A gap by homotopy, when a simple bound is too crude: 6 electrons in 6 orbitals of nitromethane with its N–O4 bond stretched to 1.35 Å

Nitromethane (CH₃NO₂, SMILES C[N+](=O)[O-], with its heavy atoms numbered from the left), with its N–O4 bond stretched from 1.21 to 1.35 Å. Bond lengths in Å: C–N 1.47; N–O3 1.21. We keep 6 electrons in 6 localized RHF/cc-pVDZ orbitals, and freeze the other 26. Filled in the mean field: 1 = σ(C–N), 2 = σ(N–O4), 3 = π(N–O3). Empty: 4 = π*(O3–N–O4), 5 = σ*(N–O4), 6 = σ*(C–N).
H = Σ h_pq E_pq + ½ Σ (pq|rs) (E_pq E_rs − δ_qr E_ps), where E_pq = a†_p↑ a_q↑ + a†_p↓ a_q↓. It is defined by these rounded integrals, in millihartree, with h_pq = h_qp and (pq|rs) = (qp|rs) = (rs|pq). Any others are small, and are set to zero.
h11 = −3547, h22 = −3599, h33 = −2799, h44 = −2703, h55 = −2407, h66 = −2253, h12 = −200, h13 = 1, h14 = −1, h15 = −21, h16 = 485, h23 = −1, h25 = −412, h26 = −29, h34 = 369, h35 = −1, h36 = −1, h45 = −1, h46 = −1, h56 = −30
(11|11) = 796, (11|22) = 484, (11|33) = 409, (11|44) = 486, (11|55) = 456, (11|66) = 663, (22|22) = 823, (22|33) = 393, (22|44) = 518, (22|55) = 738, (22|66) = 428, (33|33) = 604, (33|44) = 515, (33|55) = 379, (33|66) = 364, (44|44) = 547, (44|55) = 505, (44|66) = 425, (55|55) = 736, (55|66) = 405, (66|66) = 636
(12|12) = 20, (13|13) = 17, (14|14) = 35, (15|15) = 21, (16|16) = 161, (23|23) = 11, (24|24) = 24, (25|25) = 202, (26|26) = 19, (34|34) = 153, (35|35) = 9, (36|36) = 8, (45|45) = 28, (46|46) = 19, (56|56) = 19
(11|12) = 6, (11|15) = −13, (11|16) = −94, (11|25) = 123, (11|26) = −26, (11|34) = −120, (11|46) = −1, (11|56) = 4, (22|12) = 37, (22|15) = 37, (22|16) = −120, (22|25) = 22, (22|26) = 27, (22|34) = −121, (22|46) = −1, (22|56) = 3, (33|15) = −11, (33|16) = −85, (33|25) = 85, (33|26) = 16, (33|34) = 74, (33|36) = 1, (33|56) = 30, (44|12) = 15, (44|15) = 5, (44|16) = −117, (44|25) = 74, (44|26) = 13, (44|34) = −36, (44|56) = 18, (55|12) = 23, (55|15) = 29, (55|16) = −114, (55|25) = −37, (55|26) = 27, (55|34) = −106, (55|56) = 2, (66|12) = −4, (66|14) = 1, (66|15) = −14, (66|16) = −17, (66|25) = 102, (66|26) = −24, (66|34) = −92, (66|46) = −1, (66|56) = 3
(12|15) = 18, (12|16) = −19, (12|25) = 13, (12|26) = −9, (12|34) = −12, (12|56) = −12, (13|14) = −24, (13|23) = 6, (13|24) = −10, (13|35) = 4, (13|36) = −10, (13|45) = −8, (13|46) = 16, (14|23) = −10, (14|24) = 15, (14|35) = −7, (14|36) = 14, (14|45) = 14, (14|46) = −24, (15|16) = −6, (15|25) = −5, (15|26) = −9, (15|34) = −7, (15|56) = −15, (16|25) = −55, (16|26) = −16, (16|34) = 47, (16|56) = −16, (23|24) = −15, (23|35) = 9, (23|36) = −2, (23|45) = −14, (23|46) = 5, (24|35) = −12, (24|36) = 4, (24|45) = 17, (24|46) = −9, (25|26) = −2, (25|34) = −36, (25|56) = 20, (26|34) = 1, (26|56) = 15, (34|56) = 3, (35|36) = −1, (35|45) = −13, (35|46) = 4, (36|45) = 4, (36|46) = −11, (45|46) = −7

The aim is a proved window on the lowest singlet level, starting from an operator below H whose levels can be written down. The exact low levels and their states were computed first, by diagonalization. No proof relies on them, but they were used to pose the problem, and help to choose where to start, which bounds to try or keep and when to stop. A ket such as |22ud00⟩ is the normalized, spin-adapted configuration with those occupations n1, n2, …, where u and d are single electrons that raise and lower the running spin by ½ (Condon–Shortley phases, creators in orbital order). Numbers are shown rounded, so 0.00 need not be exactly zero, and bounds are rounded outwards. Any number whose inputs aren't all shown comes from unrounded values, and a list of the lowest or largest may stop within a tie.

Setting up
E₁ ≤ E₂ ≤ … are the levels of H on the 175 singlet configurations of 6 electrons.
Measure energies from ⟨222000|H|222000⟩ = 2h11 + 2h22 + 2h33 + (11|11) + (22|22) + (33|33) + 4(11|22) + 4(11|33) + 4(22|33) − 2(12|12) − 2(13|13) − 2(23|23) = −2·3547 − 2·3599 − 2·2799 + 796 + 823 + 604 + 4·484 + 4·409 + 4·393 − 2·20 − 2·17 − 2·11 = −12619. The mean field of |222000⟩, F_pq = h_pq + Σ_r n_r [(pq|rr) − ½(pr|rq)], has F11 = −1002, F22 = −1053, F33 = −619, F44 = 123, F55 = 507, F66 = 469, F12 = −163 and F56 = 53, with the rest at most 5 in size.
The lowest diagonal energies:
  |222000⟩ at 0
  ⟨22ud00|H|22ud00⟩ = F44 − F33 − (33|44) + 2(34|34) = 123 + 619 − 515 + 2·153 = 533 (π → π*)
  ⟨2u2d00|H|2u2d00⟩ = F44 − F22 − (22|44) + 2(24|24) = 123 + 1053 − 518 + 2·24 = 706 (σ(N–O4) → π*)
  ⟨u22d00|H|u22d00⟩ = F44 − F11 − (11|44) + 2(14|14) = 123 + 1002 − 486 + 2·35 = 709 (σ(C–N) → π*)
  |22u00d⟩ at 740, |22u0d0⟩ at 765

A trial state for E₁
Let ψ be the normalized lowest state in a trial space of selected configurations, with the mean μ (an upper bound), the residual r = (H − μ)ψ and the variance σ² = |r|². Select |222000⟩. Then μ = 0.0 and σ² = 116000. Adding a configuration f, with residual r and Δ = H_ff − μ, should lower μ by the second-order gain √(Δ²/4 + r²) − Δ/2 ≈ r²/Δ. Each addition cancels its share of σ², but brings new residuals.
Candidates to add:
  |220200⟩ (π² → π*²): r = 153, Δ = 881, gain 26, share 20%
  |202020⟩ (σ(N–O4)² → σ*(N–O4)²): r = 202, Δ = 2131, gain 19, share 35%
  |u2du0d⟩: r = −61, Δ = 1233.5, gain 3.0, share 3%
  |uu20dd⟩: r = −80, Δ = 2200.5, gain 2.9, share 5.5%
  |ud20ud⟩: r = 64, Δ = 1875.5, gain 2.2, share 4%
  |022002⟩ (σ(C–N)² → σ*(C–N)²): r = 161, Δ = 2044, gain 13, share 22%
Add all but |uu20dd⟩ and |ud20ud⟩, the best four of these for μ. Then μ = −58.4 and σ² = 21700. Choosing by share gives μ = −57.7, σ² = 20500. If the first level is E and the second is at least β > μ, then ⟨(H − E)(H − β)⟩ ≥ 0 gives Temple's bound E ≥ μ − σ²/(β − μ), whose last term is the loss.

Dropping every square
For any occupations ν, put ρ_pp = n_p − ν_p and, for p < q, ρ_pq = E_pq + E_qp. With a and b running over these pairs, H = c + Σ u_a ρ_a + W, where W = ½ Σ (a|b) ρ_a ρ_b and u_pq = h_pq + Σ_r [ν_r (pq|rr) − ½(pr|rq)]. Any part of W with a positive definite matrix is a sum of squares and can be dropped, as in Onsager's argument.
Take ν from |222000⟩, so that u_pq = F_pq + ½ Σ_r (ν_r − 1)(pr|rq):
  u11 = −1002 + ½(796 + 20 + 17 − 35 − 21 − 161) = −694
  u22 = −1053 + ½(20 + 823 + 11 − 24 − 202 − 19) = −748.5
  u33 = −619 + ½(17 + 11 + 604 − 153 − 9 − 8) = −388
  u44 = 123 + ½(35 + 24 + 153 − 547 − 28 − 19) = −68
  u55 = 507 + ½(21 + 202 + 9 − 28 − 736 − 19) = 231.5
  u66 = 469 + ½(161 + 19 + 8 − 19 − 19 − 636) = 226
  u12 = −163 + ½(6 + 37 + 6 − 15 + 5 + 16) = −135.5
  u16 = 0 + ½(−94 − 9 − 10 + 24 + 15 + 17) = −28.5
  u25 = −1 + ½(18 + 22 + 9 − 17 + 37 − 15) = 26
  u34 = 0 + ½(−24 − 15 + 74 + 36 + 13 + 11) = 47.5
  u13 = 1, u14 = −1, u15 = −10.5, u23 = −1, u26 = 8.5, u35 = −1, u36 = 0.5, u45 = −1, u46 = −4.5, u56 = 49.5
There W has the mean ½ Σ (pq|pq)⟨ρ_pq²⟩ = 35 + 21 + 161 + 24 + 202 + 19 + 153 + 9 + 8 = 632, so c = −632. The rounded matrix (a|b) is positive definite, by an exact check, once 0.5 is added to each (pq|pq) with p < q. As ρ_pq² ≤ 4, this shows that W ≥ −½·0.5·4·15 = −15. That leaves the one-electron operator 3014 + Σ u_pq E_pq. Rotating the orbitals to diagonalize u turns its diagonal into −584.6, −859.8, −394.9, −61.2, 279.9 and 179.5. The lowest fillings in this sector:
  222000, one singlet: 3014 − 2·584.6 − 2·859.8 − 2·394.9 = −664.6
  221100, one singlet: −664.57 + 394.9 − 61.16 = −330.8
  122100, one singlet: −664.57 + 584.6 − 61.16 = −141.1
  221001, one singlet: −664.6 + 394.9 + 179.5 = −90.2
  220200, one singlet: −664.6 + 2·394.9 − 2·61.16 = 2.9
  221010, one singlet: −664.57 + 394.9 + 279.93 = 10.3
  122001, one singlet: −664.57 + 584.62 + 179.51 = 99.6
  212100, one singlet: −664.6 + 859.8 − 61.2 = 134.0
So E₁ ≥ −665, E₂ ≥ −331, E₆ ≥ 10 and E₇ ≥ 99. With β = −331, which isn't above μ, there's no bound yet.

Putting the squares back gradually
Call that one-electron operator B. As V = H − B ≥ 0, every level of H(s) = B + sV rises with s. So start from a level of B that is high enough, and raise s, so that the level below rises towards it. A lower bound on that level there holds for all larger s, which leaves one level fewer to follow (Goerisch's and Plum's homotopy).
The eigenvalues θ₁ ≤ θ₂ ≤ … of H in a trial space of selected configurations (Ritz values) bound the levels from above. Their unit vectors φ_k, with the largest coefficient positive, have residuals r_k = (H − θ_k)φ_k outside that space. Lehmann's bound is Temple's for m states at once. If level m + 1 is at least β > θ_m, then levels 1 to m are at least the eigenvalues, in order, of the matrix L_kl = θ_k δ_kl − r_k·r_l/√((β − θ_k)(β − θ_l)). For every s, select the 120 configurations with at most three electrons moved from |222000⟩. Each bound is L's top eigenvalue. At each stage, scan all the remaining s up to 1, in steps of 0.02, and take the one with the highest bound plus 15s, which favours long steps. The rows show that s, up to two others near it and the one nearest the estimate. The homotopy was run from each of B's levels 3 to 8, in each of three trial spaces. The run below was picked, among those of at most four stages that raise s at least twice, for a wide gap at a low cost. A run with more stages reached β = 78 (computed).
At s = 0, θ₆ = 10 belongs to 0.72|22u0d0⟩ + 0.68|22u00d⟩ + …, in which ⟨V⟩ = 830. So it should reach β = 99 near s = 89/830 = 0.11. From the scan:
  s = 0.04: θ₆ = 43.1, L66 = 43.1 − 0.775/55.9 = 43.1, level 6 ≥ 43
  s = 0.1: θ₆ = 91.0, L66 = 91.02 − 3.08/7.98 = 90.6, level 6 ≥ 90
  s = 0.12: θ₆ = 106.7, too far
Take s = 0.1, so E₆ ≥ 90. There θ₅ = 85.5 leaves no room for another step, but the same matrix gives E₅ ≥ 38.
At s = 0.1, θ₄ = −3 belongs to 0.73|22u00d⟩ − 0.68|22u0d0⟩ + …, in which ⟨V⟩ = 847. So it should reach β = 38 near s = 0.1 + 41/847 = 0.15. From the scan:
  s = 0.1: θ₄ = −2.9, L44 = −2.86 − 2.15/40.9 = −2.9, level 4 ≥ −3
  s = 0.14: θ₄ = 30.6, L44 = 30.64 − 1.95/7.36 = 30.4, level 4 ≥ 30
Take s = 0.14, so E₄ ≥ 30.
At s = 0.14, θ₃ = −50 belongs to 0.75|u22d00⟩ − 0.64|2u2d00⟩ + …, in which ⟨V⟩ = 646. So it should reach β = 30 near s = 0.14 + 80/646 = 0.26. From the scan:
  s = 0.14: θ₃ = −49.8, L33 = −49.8 − 23.4/79.8 = −50.1, level 3 ≥ −51
  s = 0.18: θ₃ = −24.1, L33 = −24.05 − 42.0/54.05 = −24.8, level 3 ≥ −25
  s = 0.24: θ₃ = 14.4, L33 = 14.35 − 83.0/15.65 = 9.0, level 3 ≥ 9
  s = 0.26: θ₃ = 27.1, L33 = 27.09 − 100.6/2.91 = −7.5, level 3 ≥ −8
Take s = 0.24, so E₃ ≥ 9.
At s = 0.24, θ₂ = −120 belongs to 0.99|22ud00⟩ + 0.13|222000⟩ + …, in which ⟨V⟩ = 839. So it should reach β = 9 near s = 0.24 + 129/839 = 0.39. From the scan:
  s = 0.32: θ₂ = −54.4, L22 = −54.4 − 47.8/63.4 = −55.2, level 2 ≥ −56
  s = 0.38: θ₂ = −6.3, L22 = −6.346 − 86.2/15.3 = −12.0, level 2 ≥ −12
  s = 0.4: θ₂ = 9.4, too far
  s = 0.42: θ₂ = 25.0, too far
Take s = 0.38, so E₂ ≥ −12.

Closing the window on E₁
With β = −12, E₁ ≥ −58.4 − 21700/46.4 = −527. From here, aim for a window of at most 2 on E₁.

Improving the trial state for E₁
The largest |r| are 61 on |uu20dd⟩, 57 on |ud20ud⟩ and 46 on |200220⟩. Totals above each cut:
  above 20: 12 configurations, gain 9.7, share 86%
  above 10: 22 configurations, gain 11, share 97%
  above 5: 30 configurations, gain 11, share 99%
  above 3: 44 configurations, gain 11, share 99.8%
This step's goal is to bring the window on E₁ below 1.8. Of the cuts on |r| that were tried (50, 30, 20, 10, 5 and 3), take the highest that meets the goal. Add all above 3, and then any whose new residuals are above it, which takes the trial space from five to 57 configurations. Then μ = −69.18 and σ² = 71.2. So E₁ ≥ −69.18 − 71.2/57.2 = −70.43.

Result
So E₁ lies in [−70.43, −69.18], a window of 1.25. Diagonalization gives E₁ = −69.214 and E₂ = 427 (computed).

A second case: three C–H σ bonds of nitromethane with its C–H5, C–H6 and C–H7 bonds stretched to 1.25 Å

Nitromethane (CH₃NO₂, SMILES C[N+](=O)[O-], with its heavy atoms numbered from the left), with its C–H5, C–H6 and C–H7 bonds stretched from 1.09 to 1.25 Å. We keep 6 electrons in 6 delocalized RHF/6-31G orbitals, named by their main parts, and freeze the other 26. Filled in the mean field: 1 = σ(C–H6) + σ(C–H5) + σ(C–H7), 2 = σ(C–H6) − σ(C–H5) + σ(C–H7), 3 = σ(C–H6) − σ(C–H7). Empty: 4 = σ*(C–H5) + σ*(C–H6) + σ*(C–H7), 5 = σ*(C–H5) − σ*(C–H6) − σ*(C–H7), 6 = σ*(C–H6) − σ*(C–H7).
Now H has these integrals:
h11 = −3082, h22 = −2699, h33 = −2702, h44 = −2104, h55 = −2137, h66 = −2137, h12 = −2, h14 = −397, h24 = 2, h25 = 329, h36 = −338, h45 = −5
(11|11) = 531, (11|22) = 470, (11|33) = 473, (11|44) = 474, (11|55) = 471, (11|66) = 473, (22|22) = 482, (22|33) = 413, (22|44) = 430, (22|55) = 481, (22|66) = 421, (33|33) = 491, (33|44) = 433, (33|55) = 422, (33|66) = 490, (44|44) = 454, (44|55) = 443, (44|66) = 445, (55|55) = 507, (55|66) = 436, (66|66) = 515
(12|12) = 107, (13|13) = 110, (14|14) = 94, (15|15) = 46, (16|16) = 46, (23|23) = 37, (24|24) = 50, (25|25) = 116, (26|26) = 31, (34|34) = 52, (35|35) = 34, (36|36) = 120, (45|45) = 98, (46|46) = 98, (56|56) = 39
(11|12) = −2, (11|14) = 103, (11|25) = −68, (11|36) = 72, (11|45) = 3, (22|12) = −40, (22|14) = 60, (22|15) = −22, (22|24) = 27, (22|25) = −43, (22|36) = 72, (22|45) = 42, (33|12) = 43, (33|14) = 61, (33|15) = 22, (33|24) = −29, (33|25) = −70, (33|36) = 43, (33|45) = −43, (44|12) = −2, (44|14) = 69, (44|25) = −34, (44|36) = 37, (44|45) = 2, (55|12) = −30, (55|14) = 63, (55|15) = −28, (55|24) = 33, (55|25) = −47, (55|36) = 77, (55|45) = 40, (66|12) = 32, (66|14) = 66, (66|15) = 28, (66|24) = −35, (66|25) = −77, (66|36) = 51, (66|45) = −40
(12|15) = −4, (12|24) = −25, (12|25) = −44, (12|36) = −41, (12|45) = −92, (13|16) = 6, (13|23) = 44, (13|26) = −41, (13|34) = −26, (13|35) = 44, (13|46) = 93, (13|56) = −34, (14|15) = 1, (14|24) = −1, (14|25) = −74, (14|36) = 75, (14|45) = 1, (15|24) = −42, (15|25) = −10, (15|36) = −12, (15|45) = −13, (16|23) = −20, (16|26) = 11, (16|34) = 42, (16|35) = −12, (16|46) = −11, (16|56) = 28, (23|26) = −14, (23|34) = −28, (23|35) = 15, (23|46) = 43, (23|56) = −33, (24|25) = 26, (24|36) = 25, (24|45) = 38, (25|36) = −56, (25|45) = 45, (26|34) = 26, (26|35) = −30, (26|46) = −44, (26|56) = 15, (34|35) = −27, (34|46) = −38, (34|56) = 36, (35|46) = 47, (35|56) = −16, (36|45) = 47, (46|56) = −42

The aim is a proved window on the lowest singlet level of one symmetry, starting from an operator below H whose levels can be written down. Again the exact levels and states were used to pose the problem, and help to choose the symmetry, where to start, which bounds to try or keep and when to stop.

Setting up
Every term of H conserves the parity of n3 + n6. E₁ ≤ E₂ ≤ … are the levels of H on the 95 singlet configurations of 6 electrons with n3 + n6 even.
Measure energies from ⟨222000|H|222000⟩ = 2h11 + 2h22 + 2h33 + (11|11) + (22|22) + (33|33) + 4(11|22) + 4(11|33) + 4(22|33) − 2(12|12) − 2(13|13) − 2(23|23) = −2·3082 − 2·2699 − 2·2702 + 531 + 482 + 491 + 4·470 + 4·473 + 4·413 − 2·107 − 2·110 − 2·37 = −10546. The mean field of |222000⟩ has F11 = −882, F22 = −595, F33 = −586, F44 = 374, F55 = 415 and F66 = 434, with the rest at most 2 in size.
The lowest diagonal energies:
  |222000⟩ at 0
  ⟨2u2d00|H|2u2d00⟩ = F44 − F22 − (22|44) + 2(24|24) = 374 + 595 − 430 + 2·50 = 639
  ⟨2u20d0|H|2u20d0⟩ = F55 − F22 − (22|55) + 2(25|25) = 415 + 595 − 481 + 2·116 = 761
  |22u00d⟩ at 770

A trial state for E₁
Select |222000⟩. Then μ = 0.0 and σ² = 97600.
Candidates to add:
  |220200⟩: r = 52, Δ = 1237, gain 2.2, share 3%
  |220002⟩: r = 120, Δ = 1326, gain 11, share 15%
  |2ud0ud⟩: r = 86, Δ = 1291.5, gain 5.7, share 8%
  |202020⟩: r = 116, Δ = 1317, gain 10, share 14%
  |u2du0d⟩: r = −117, Δ = 1688, gain 8.1, share 14%
  |ud2ud0⟩: r = 116, Δ = 1681, gain 8.0, share 14%
  |022200⟩: r = 94, Δ = 1789, gain 4.9, share 9%
Add all but |220200⟩ and |022200⟩, the best five of these for μ. Then μ = −45.79 and σ² = 33500. Choosing by share gives μ = −45.6, σ² = 29000.

Dropping every square
Take ν from |222000⟩, so that u_pq = F_pq + ½ Σ_r (ν_r − 1)(pr|rq):
  u11 = −882 + ½(531 + 107 + 110 − 94 − 46 − 46) = −601
  u22 = −595 + ½(107 + 482 + 37 − 50 − 116 − 31) = −380.5
  u33 = −586 + ½(110 + 37 + 491 − 52 − 34 − 120) = −370
  u44 = 374 + ½(94 + 50 + 52 − 454 − 98 − 98) = 147
  u55 = 415 + ½(46 + 116 + 34 − 98 − 507 − 39) = 191
  u66 = 434 + ½(46 + 31 + 120 − 98 − 39 − 515) = 206.5
  u12 = −1, u14 = 2.5, u15 = −0.5, u24 = −2, u25 = −20, u36 = 20, u45 = −1
There W has the mean ½ Σ (pq|pq)⟨ρ_pq²⟩ = 94 + 46 + 46 + 50 + 116 + 31 + 52 + 34 + 120 = 589, so c = −589. The rounded matrix (a|b) is positive definite, by an exact check, once 0.5 is added to each (pq|pq) with p < q. As ρ_pq² ≤ 4, this shows that W ≥ −½·0.5·4·15 = −15. That leaves the one-electron operator 2099 + Σ u_pq E_pq. Rotating the orbitals within each symmetry to diagonalize u turns its diagonal into −601.0, −381.2, −370.7, 147.0, 191.7 and 207.2. The lowest fillings in this sector:
  222000, one singlet: 2099 − 2·601.0 − 2·381.2 − 2·370.7 = −606.8
  212100, one singlet: −606.8 + 381.2 + 147.0 = −78.6
  212010, one singlet: −606.8 + 381.2 + 191.7 = −33.9
  221001, one singlet: −606.8 + 370.7 + 207.2 = −28.9
  122100, one singlet: −606.8 + 601.0 + 147.0 = 141.2
  122010, one singlet: −606.8 + 601.0 + 191.7 = 185.9
So E₁ ≥ −607, E₂ ≥ −79, E₄ ≥ −29 and E₅ ≥ 141. With β = −79, which isn't above μ, there's no bound yet.

Putting the squares back gradually
For every s, select the 64 configurations with at most three electrons moved from |222000⟩. The homotopy was run from each of B's levels 3 to 8, in each of three trial spaces. The run below was picked, among those of at most four stages that raise s at least twice, for a wide gap at a low cost. A run with more stages reached β = 361 (computed).
At s = 0, θ₄ = −29 belongs to 1.00|22u00d⟩ + 0.05|222000⟩ + …, in which ⟨V⟩ = 798. So it should reach β = 141 near s = 170/798 = 0.21. From the scan:
  s = 0.14: θ₄ = 88.8, L44 = 88.8 − 18.5/52.2 = 88.4, level 4 ≥ 88
  s = 0.2: θ₄ = 138.5, L44 = 138.53 − 39.3/2.47 = 122.6, level 4 ≥ 122
  s = 0.22: θ₄ = 154.9, too far
  s = 0.24: θ₄ = 171.2, too far
Take s = 0.2, so E₄ ≥ 122.
At s = 0.2, θ₃ = 110 belongs to 0.77|2u20d0⟩ + 0.63|22u00d⟩ + …, in which ⟨V⟩ = 697. So it should reach β = 122 near s = 0.2 + 12/697 = 0.22. From the scan:
  s = 0.2: θ₃ = 109.7, L33 = 109.69 − 8.62/12.3 = 108.99, level 3 ≥ 108
  s = 0.22: θ₃ = 123.6, too far
  s = 0.24: θ₃ = 137.5, too far
Take s = 0.2, so E₃ ≥ 108.
At s = 0.2, θ₂ = 63 belongs to 1.00|2u2d00⟩ − 0.04|2u20d0⟩ + …, in which ⟨V⟩ = 693. So it should reach β = 108 near s = 0.2 + 45/693 = 0.26. From the scan:
  s = 0.24: θ₂ = 90.9, L22 = 90.9 − 11.9/17.1 = 90.2, level 2 ≥ 90
  s = 0.26: θ₂ = 104.6, L22 = 104.56 − 15.9/3.44 = 99.9, level 2 ≥ 99
  s = 0.28: θ₂ = 118.2, too far
Take s = 0.26, so E₂ ≥ 99.

Closing the window on E₁
With β = 99, E₁ ≥ −45.79 − 33500/145 = −277. From here, aim for a window of at most 5 on E₁.

Improving the trial state for E₁
The largest |r| are 109 on |022200⟩, 53 on |220200⟩ and 51 on |202200⟩. Totals above each cut:
  above 30: eight configurations, gain 16, share 78%
  above 20: 16 configurations, gain 19, share 95%
  above 10: 21 configurations, gain 20, share 98%
  above 5: 28 configurations, gain 20, share 99.1%
This step's goal is to bring the window on E₁ below 4.6. Of the cuts on |r| that were tried (100, 50, 30, 20, 10 and 5), take the highest that meets the goal. Add all above 5, and then any whose new residuals are above it, which takes the trial space from six to 49 configurations. Then μ = −65.98 and σ² = 206. So E₁ ≥ −65.978 − 206/165 = −67.23.

Result
So E₁ lies in [−67.23, −65.97], a window of 1.26. Diagonalization gives E₁ = −66.099 and E₂ = 566 (computed).